Order of two Bloch levels at X in a square lattice with plane group p4mm

A particle in the infinite continuum has H = −∇² + V, with

V = 0.5 C₁ + 0.6 C₂ + 0.4 C₃ − 0.6 C₄
C₁ = cos x + cos y
C₂ = cos x cos y
C₃ = cos 2x cos y + cos x cos 2y
C₄ = cos 2x cos 2y

Lengths are in units of a/2π and energies of (2πħ/a)²/2m, for a square of side a. Reciprocal vectors G = (h, j) have integer entries, and |G|² = h² + j².

At Bloch vector k = (1/2, 0), sector A is even under (x, y) → (−x, y) and (−x, −y). Sector B is odd under (−x, y) and (−x, −y). Bound their lowest levels, E_A and E_B, and Δ = E_B − E_A.

Bounds are rounded outwards (lower ones down, upper ones up). Percentages, and bounds on Δ for this V, come from the printed numbers.

Term by term V ≥ −(0.5×2 + 0.6×1 + 0.4×2 + 0.6×1) = −3, and subdividing the cell proves V ≥ v = −1.81.

Sector A has symmetrized waves of kinetic energy 0.25, 1.25, 2.25, …, of which twelve are needed.

function | kinetic energy t | mean square
f₁ = cos(x/2) | 0.25 | 1/2
f₂ = cos(x/2) cos y | 1.25 | 1/4
f₃ = cos(3x/2) | 2.25 | 1/2
f₄ = cos(3x/2) cos y | 3.25 | 1/4
f₅ = cos(x/2) cos 2y | 4.25 | 1/4
f₆ = cos(5x/2) | 6.25 | 1/2
f₇ = cos(3x/2) cos 2y | 6.25 | 1/4
f₈ = cos(5x/2) cos y | 7.25 | 1/4
f₉ = cos(x/2) cos 3y | 9.25 | 1/4
f₁₀ = cos(5x/2) cos 2y | 10.25 | 1/4
f₁₁ = cos(3x/2) cos 3y | 11.25 | 1/4
f₁₂ = cos(5x/2) cos 3y | 15.25 | 1/4

C₁f₁ = (1/2) f₁ + f₂ + (1/2) f₃
C₂f₁ = (1/2) f₂ + (1/2) f₄
C₃f₁ = (1/2) f₄ + (1/2) f₅ + (1/2) f₇ + (1/2) f₈
C₄f₁ = (1/2) f₇ + (1/2) f₁₀
Vf₁ = 0.25 f₁ + 0.8 f₂ + 0.25 f₃ + 0.5 f₄ + 0.2 f₅ − 0.1 f₇ + 0.2 f₈ − 0.3 f₁₀
C₁f₂ = (1/2) f₁ + (1/2) f₂ + (1/2) f₄ + (1/2) f₅
C₂f₂ = (1/4) f₁ + (1/4) f₃ + (1/4) f₅ + (1/4) f₇
C₃f₂ = (1/4) f₂ + (1/4) f₃ + (1/4) f₄ + (1/4) f₆ + (1/4) f₇ + (1/4) f₉ + (1/4) f₁₀ + (1/4) f₁₁
C₄f₂ = (1/4) f₄ + (1/4) f₈ + (1/4) f₁₁ + (1/4) f₁₂
Vf₂ = 0.4 f₁ + 0.35 f₂ + 0.25 f₃ + 0.2 f₄ + 0.4 f₅ + 0.1 f₆ + 0.25 f₇ − 0.15 f₈ + 0.1 f₉ + 0.1 f₁₀ − 0.05 f₁₁ − 0.15 f₁₂

So f₁ has energy θ = 0.25 + 0.25 = 0.5, and squared couplings (after normalization) w₂ = 0.8²/2 = 0.32, w₃ = 0.25² = 0.0625, w₄ = 0.5²/2 = 0.125, w₅ = 0.2²/2 = 0.02, w₇ = 0.1²/2 = 0.005, w₈ = 0.2²/2 = 0.02 and w₁₀ = 0.3²/2 = 0.045. Orthogonal to f₁ and f₂, H ≥ t + v ≥ 2.25 − 1.81 = 0.44. So E = 0.13 is a lower bound if the Schur complement of H − E on f₁ and f₂ is nonnegative. Each other function lowers that by at most the product of its couplings over t + v − E, which leaves 1/2 × [[a, b], [b, c]], with
a = 0.37 − 0.0625/0.31 − 0.125/1.31 − 0.02/2.31 − 0.005/4.31 − 0.02/5.31 − 0.045/8.31 ≥ 0.053
c = 0.735 − 0.0625/0.31 − 0.02/1.31 − 0.08/2.31 − 0.04125/4.31 − 0.01125/5.31 − 0.005/7.31 − 0.005/8.31 − 0.00125/9.31 − 0.01125/13.31 ≥ 0.469
|b| = |0.4 − 0.0625/0.31 − 0.05/1.31 − 0.04/2.31 + 0.0125/4.31 + 0.015/5.31 + 0.015/8.31| ≤ 0.151
As a > 0 and ac ≥ b², E_A ≥ 0.13. From above, f₁ + u f₂ has energy (0.5 + 0.8 u + 0.8 u²)/(1 + 0.5 u²), and u = −0.6 gives E_A ≤ 0.27.

Sector B starts at t = 0.25, 1.25, 2.25, …, of which eleven are needed.

function | t | mean square
g₁ = sin(x/2) | 0.25 | 1/2
g₂ = sin(x/2) cos y | 1.25 | 1/4
g₃ = sin(3x/2) | 2.25 | 1/2
g₄ = sin(3x/2) cos y | 3.25 | 1/4
g₅ = sin(x/2) cos 2y | 4.25 | 1/4
g₆ = sin(5x/2) | 6.25 | 1/2
g₇ = sin(3x/2) cos 2y | 6.25 | 1/4
g₈ = sin(5x/2) cos y | 7.25 | 1/4
g₉ = sin(5x/2) cos 2y | 10.25 | 1/4
g₁₀ = sin(7x/2) cos y | 13.25 | 1/4
g₁₁ = sin(7x/2) cos 2y | 16.25 | 1/4

C₁g₁ = −(1/2) g₁ + g₂ + (1/2) g₃
C₂g₁ = −(1/2) g₂ + (1/2) g₄
C₃g₁ = −(1/2) g₄ − (1/2) g₅ + (1/2) g₇ + (1/2) g₈
C₄g₁ = −(1/2) g₇ + (1/2) g₉
Vg₁ = −0.25 g₁ + 0.2 g₂ + 0.25 g₃ + 0.1 g₄ − 0.2 g₅ + 0.5 g₇ + 0.2 g₈ − 0.3 g₉
C₁g₃ = (1/2) g₁ + g₄ + (1/2) g₆
C₂g₃ = (1/2) g₂ + (1/2) g₈
C₃g₃ = −(1/2) g₂ + (1/2) g₅ + (1/2) g₉ + (1/2) g₁₀
C₄g₃ = −(1/2) g₅ + (1/2) g₁₁
Vg₃ = 0.25 g₁ + 0.1 g₂ + 0.5 g₄ + 0.5 g₅ + 0.25 g₆ + 0.3 g₈ + 0.2 g₉ + 0.2 g₁₀ − 0.3 g₁₁

Here θ = 0.25 − 0.25 = 0, and w₂ = 0.2²/2 = 0.02, w₃ = 0.25² = 0.0625, w₄ = 0.1²/2 = 0.005, w₅ = 0.2²/2 = 0.02, w₇ = 0.5²/2 = 0.125, w₈ = 0.2²/2 = 0.02 and w₉ = 0.3²/2 = 0.045. Keeping g₁ and g₃, with E = −0.597 below 1.25 − 1.81:
a = 0.597 − 0.02/0.037 − 0.005/2.037 − 0.02/3.037 − 0.125/5.037 − 0.02/6.037 − 0.045/9.037 ≥ 0.0143
c = 2.847 − 0.005/0.037 − 0.125/2.037 − 0.125/3.037 − 0.0625/5.037 − 0.045/6.037 − 0.02/9.037 − 0.02/12.037 − 0.045/15.037 ≥ 2.5826
|b| = |0.25 − 0.01/0.037 − 0.025/2.037 + 0.05/3.037 − 0.03/6.037 + 0.03/9.037| ≤ 0.0178
As a > 0 and ac ≥ b², E_B ≥ −0.597. From above, g₁ + u g₃ has energy (0.5 u + 2.25 u²)/(1 + u²), and u = −0.11 gives E_B ≤ −0.027.

So far −0.867 ≤ Δ ≤ −0.157, which already puts B lower. Now let P project on a sector's n functions of least kinetic energy, listed above or not. Ritz's upper bound ignores the rest. Schur's lower bound keeps the couplings to them, but lowers V to −1.81 among them. Aronszajn's lowers W = V + 1.81 ≥ 0 to WP(PWP)⁻¹PW, and also bounds the second level, which Temple's inequality needs.

sector | n | Ritz (upper) | Schur | Aronszajn | Temple | (upper − best lower)/splitting | time
A | 1 | 0.50 | −0.83 | −0.69 | no bound | 388% | 4 ms
A | 3 | 0.257 | 0.188 | 0.193 | 0.087 | 21% | 3 ms
A | 7 | 0.232 | 0.218 | 0.218 | 0.161 | 4.6% | 3 ms
A | 16 | 0.221037 | 0.221012 | 0.221012 | 0.220661 | 0.0081% | 4 ms
A | 37 | 0.22101415 | 0.22101413 | 0.22101413 | 0.22101383 | 6.5×10⁻⁶% | 7 ms
B | 1 | 0.00 | −0.61 | −0.59 | no bound | 192% | 2 ms
B | 3 | −0.046 | −0.099 | −0.096 | −0.381 | 16% | 2 ms
B | 7 | −0.076 | −0.088 | −0.088 | −0.178 | 3.9% | 2 ms
B | 16 | −0.085863 | −0.085908 | −0.085907 | −0.086845 | 0.014% | 2 ms
B | 37 | −0.08590465 | −0.08590467 | −0.08590467 | −0.08590512 | 6.5×10⁻⁶% | 4 ms

Hence −0.30691882 ≤ Δ ≤ −0.30691878, and B is lower. Among all the levels at this k (uncertified), E_A is band 2 and E_B is band 1.

First-order perturbation theory gives Δ = −0.5. Second order gives 0.5 − 0.32/1 − 0.0625/2 − 0.125/3 − 0.02/4 − 0.005/6 − 0.02/7 − 0.045/10 ≈ 0.093893 for A, which is provably too low, by about 41% of |Δ|. For B it gives 0 − 0.02/1 − 0.0625/2 − 0.005/3 − 0.02/4 − 0.125/6 − 0.02/7 − 0.045/10 ≈ −0.086107, which is provably too low, by about 0.066% of |Δ|.

With λV in place of V, the two unrounded second-order sums predict Δ ≈ −0.5 λ + 0.32 λ².

λ | predicted | certified Δ
−1 | 0.820 | [0.817, 0.818]
0.25 | −0.105 | [−0.108, −0.107]
0.5 | −0.170 | [−0.187, −0.186]
1 | −0.180 | [−0.307, −0.306]
2 | 0.280 | [−0.551, −0.550]
4 | 3.12 | [−1.35, −1.34]